Ga–H stretches of GaH₂ with 3 quanta

In GaH₂, take 2 Ga–H bonds that share their Ga atom, and no other motion. With Δrᵢ a bond's extension and Morse parameters a = 1.47 Å⁻¹, let xᵢ = aᵢΔrᵢ ∈ ℝ, pᵢ = −i∂/∂xᵢ and yᵢ = 1 − exp(−xᵢ). Masses, angles and B3LYP/def2-TZVPP force constants, rounded, give in cm⁻¹

H = 36.7(p₁² + p₂²) − 0.53p₁p₂ + 21800(y₁² + y₂²) − 1490y₁y₂.

With eigenvalues E₀ ≤ E₁ ≤ … counted by multiplicity, enclose the cluster E₆ to E₉, in which the bonds share 3 quanta. All claims are about this model, not about experiment.

Bounds, including derived ones and the highest Ritz value, are rounded outwards (lower ones down, upper ones up), and the fraction paid for each cross term is rounded up. Percentages come from the printed numbers.

Uncoupled, the Morse levels are 1788.921(v + ½) − 36.7(v + ½)². In products of those states the cluster's diagonal energies are 6692.5 for |30⟩, |03⟩; 6834.3 for |21⟩, |12⟩. Moving one quantum gives elements such as ⟨30|H|21⟩ = −56.2 and ⟨21|H|12⟩ = −65.0; for harmonic bonds 1 and 2 with a single quantum it would be −0.265·24.37 − 745/24.37 = −37.0, where 24.37 is √(21800/36.7). The eigenvalues of this block are the usual local-mode estimate, and are not bounds.

To count levels, pay for each cross term out of its two squares (2|ab| ≤ a² + b²). That leaves 0.992 of the pᵢ² terms and 0.965 of the yᵢ² terms, so H is at least a sum of Morse oscillators with levels 1750.293(v + ½) − 36.4064(v + ½)². It gives E₆ ≥ 6546, which is 114 too low. But it has just 10 states with at most 3 quanta, and the lowest of the others, |04⟩, proves E₁₀ ≥ 8005.1.

That is 1092 above the highest Ritz value in those 10 products, 6913.31, so Temple's inequality, with that Ritz vector's variance, gives E₉ ≥ 6908.57. For the other levels it would divide by spacings inside the cluster. Lehmann's method needs only the outer gap: if (H − λ)(H − 8005.1) is negative on a j-dimensional space, then E_(10−j) > λ. The table gives the distance between Lehmann's and Ritz's bounds before rounding (but with their floating-point margins), for three levels and for the widest in the cluster, which is also given relative to the cluster's spread of 251.

quanta in the basis | functions | E₀ | E₆ | E₉ | widest | widest/spread | time
≤ 3 | 10 | 0.00066 | 2.1 | 4.7 | 4.7 | 1.9% | 20 ms
≤ 5 | 21 | 1.0×10⁻⁵ | 0.30 | 0.19 | 0.30 | 0.12% | 20 ms
≤ 7 | 36 | 3.3×10⁻⁷ | 0.012 | 0.0024 | 0.012 | 0.0048% | 30 ms
≤ 9 | 55 | 1.1×10⁻⁷ | 0.00055 | 7.3×10⁻⁵ | 0.00055 | 0.00022% | 40 ms

The best enclosures are 1769.76417 ≤ E₀ ≤ 1769.76418 and the following. The last column is the Ritz state's weight on products with all quanta in one bond, uncertified.

level | enclosure | block's eigenvalue | which is | weight
E₆ | [6659.88222, 6659.88278] | 6660.782 | too high | 0.77
E₇ | [6678.24216, 6678.24241] | 6679.46 | too high | 0.94
E₈ | [6799.57340, 6799.57365] | 6800.97 | too high | 0.23
E₉ | [6911.31708, 6911.31716] | 6912.53 | too high | 0.06

The same calculation encloses the lower clusters. The lowest 2 levels of a cluster span [69.475, 69.476] with 1 quantum, [42.803, 42.804] with 2 and [18.359, 18.361] with 3. So for these Ga–H bonds the span provably shrinks from 1 to 3 quanta.

Gaps and ratios use the printed bounds unless stated. Intermediate decimals and uncertified values are each rounded from full precision.